Error bounds on the dipole moment μ_z of nitrous oxide

Nitrous oxide, NNO, is linear, in the order N–N′–O along z. It has N–N′ = 1.13 Å and N′–O = 1.18 Å. Ĥ is the Coulomb Hamiltonian of 16 electrons (6 more are frozen) in 11 orbitals: 4σ² 5σ² 6σ² 1π⁴ 7σ² 2π⁴ of Hartree–Fock (RHF) in cc-pVDZ, and the lowest 3 of the 4 virtual combinations closest to the STO-3G space. Its rounded integrals define a finite-basis problem, not the continuum one. Energies are in mEh, with totals counted from E(RHF) = −183.696 Eh. The Fock levels are 4σ −1618 (44% on N′), 5σ −1424 (47% on N′), 6σ −829 (73% on O), 1π −761 (53% on N′), 7σ −693 (84% on N), 2π −485 (57% on O), 3π 208 and 8σ 501 (44% on N′). Percentages are uncertified weights of orbitals on atoms and, below, of vectors in excitations i → a of the RHF determinant (only the largest are listed).

ψ is the lowest of 2377 ¹A₁ states (in C₂v), and A is the dipole moment μ_z, Σqz over all charges q, about the centre of nuclear charge (in D). Operators are projected on these states. Enclose ⟨A⟩ in ψ from the means E, a and standard deviations σ, Δ of Ĥ, A in trial states φ: configuration interaction truncated by excitation rank. A sharp floor under the second level may be used. Bounds are rounded outwards. Widths are taken from the printed bounds; other table entries, intermediate steps and diagnostics use unrounded values.

As an exception, ratios quoted in the text come from the printed numbers. Bounds on sin θ are rounded up, and the worst-case cos θ down.

The one-electron matrix of A has the rounded eigenvalues −6.86, −5.25 (×2), −3.41, −0.12, 0.38 (×2), 3.32, 5.7 (×2), 7.5, and the frozen electrons add 1.52. Filling the unrounded ones from either end with 8 pairs gives A₋ = −32.2 ≤ A ≤ A₊ = 40.5. Shell by shell, RHF gives 1.523 (frozen electrons) − 2×1.495 (4σ) + 2×1.174 (5σ) − 2×3.962 (6σ) − 4×0.442 (1π) + 2×5.480 (7σ) − 4×0.689 (2π) ≈ −0.6. The determinant's Δ² = 4×3.63² (2π → 3π) + 2×2.02² (7σ → 8σ) + 2×1.44² (6σ → 8σ) + 2×1.06² (5σ → 8σ) + … ≈ 8.24², and its σ² = 551² is 27% 2π² → 3π², 19% 1π² → 3π² and 9.2% 4σ 1π → 3π 8σ. The second ¹A₁ level (90% 2π → 3π), rounded down, is β = 142. A verified Cholesky factorization of Ĥ − β plus a rank-one term proves that only ψ lies below it (this step needs the whole matrix, and is not timed below).

Write ψ = φ cos θ + χ sin θ, with χ ⊥ φ. Any admixture of levels above β adds to the spread of φ's energy, so (Temple, Eckart) tan θ ≤ σ/(β − E), which for CISD is 231.5/(142 + 149.5): at worst, sin θ = 0.622 and cos θ = 0.7830. If B ⪰ 0 has mean b in φ, Cauchy–Schwarz gives ⟨B⟩ ≥ ⟨ψ|B|φ⟩²/b ≥ (b cos θ − Δ sin θ)²/b for a positive bracket (Weinhold). Here a = −0.24 and Δ = 6.735. For B = A + 32.2 the bracket is 31.96×0.7830 − 6.735×0.622 = 20.84, so ⟨A⟩ ≥ −32.2 + 20.84²/31.96 ≈ −18.7. For B = 40.5 − A the bracket is 40.74×0.7830 − 6.735×0.622 = 27.71, so ⟨A⟩ ≤ 40.5 − 27.71²/40.74 ≈ 21.7.

The same steps for each trial state, with the milliseconds taken to find it, give:
φ | dimension | ms | E | σ | a | Δ | sin θ ≤ | lower | upper
RHF | 1 | <0.1 | 0.0 | 551 | −0.60 | 8.24 | 0.969 | A₋ | 40.4
CISD | 97 | 1 | −149.5 | 232 | −0.24 | 6.74 | 0.622 | −18.7 | 21.7
CISDT | 449 | 15 | −159.3 | 158 | −0.12 | 6.44 | 0.464 | −12.1 | 13.8
CISDTQ | 1281 | 260 | −167.4 | 54.0 | −0.16 | 6.25 | 0.172 | −3.2 | 3.2
CISDTQ5 | 2049 | 1600 | −168.1 | 17.6 | −0.15 | 6.22 | 0.0567 | −1.0 | 0.7

Every interval contains the RHF value, −0.604, so the direction of the correlation shift is not decided. The sign of ⟨A⟩ is left open. The width at CISDTQ5 is 3.7 times 0.457, the distance from RHF's −0.604 to the uncertified true −0.147.

Diagonalization (uncertified) gives E₀ = −168.12 and ⟨A⟩ = −0.147, and locates the slack. For some of the trial states, the table compares the bound on sin θ that an exact E₀ would allow with the true value, and then shows what the error χ is made of and how much it changes ⟨A⟩:
φ | E − E₀ | Eckart's √((E − E₀)/(β − E₀)) | true sin θ | χ | unsigned cosine of χ and (A − a)φ | linear term, sin 2θ ⟨χ, Aφ⟩ | ⟨A⟩ − a
CISD | 19 | 0.25 | 0.096 | 44% triples | 0.064 | 0.082 | 0.089
CISDT | 8.8 | 0.17 | 0.062 | 86% quadruples | 0.038 | −0.030 | −0.030
CISDTQ | 0.72 | 0.049 | 0.015 | 83% 5-fold excitations | 0.074 | 0.014 | 0.014
CISDTQ5 | 0.069 | 0.015 | 0.0041 | 97% 6-fold excitations | 0.012 | −0.00062 | −0.00059

At CISDT, the bound on sin θ is 7.5 times the truth: it allows for an error only 310 above E₀, while the root-mean-square excitation is 2560. For CISDT, (A − a)φ is 82% singles and χ mainly quadruples, and taking the two as parallel overstates the linear term 26-fold.

With CISDTQ5's sin θ ≤ 0.0567, other observables are bounded too:
observable | range | RHF | a | Δ | lower | upper
electron repulsion, Σ1/r_ij over pairs of the 16 active electrons (in Eh) | [50.3, 64.2] | 53.05 | 52.86 | 0.969 | 52.73 | 53.01
inverse-distance sum at N′, Σ1/r over the active electrons, with r measured from the N′ nucleus (in a₀⁻¹) | [7.65, 12.08] | 9.81 | 9.87 | 0.633 | 9.78 | 9.95

Varying N–N′, with new orbitals, CISDTQ5 gives:
N–N′ | β − E | σ | sin θ ≤ | range | a | Δ | lower | upper
1.00 Å | 382 | 13.0 | 0.0340 | [−31.9, 37.5] | −0.66 | 5.93 | −1.10 | −0.21
1.13 Å | 310 | 17.6 | 0.0567 | [−32.2, 40.5] | −0.1 | 6.22 | −1.0 | 0.7
1.20 Å | 279 | 21.0 | 0.0752 | [−32, 42.4] | 0.1 | 6.36 | −1.1 | 1.3
1.40 Å | 202 | 31.1 | 0.153 | [−31.9, 47.9] | 0.6 | 6.64 | −2.2 | 3.7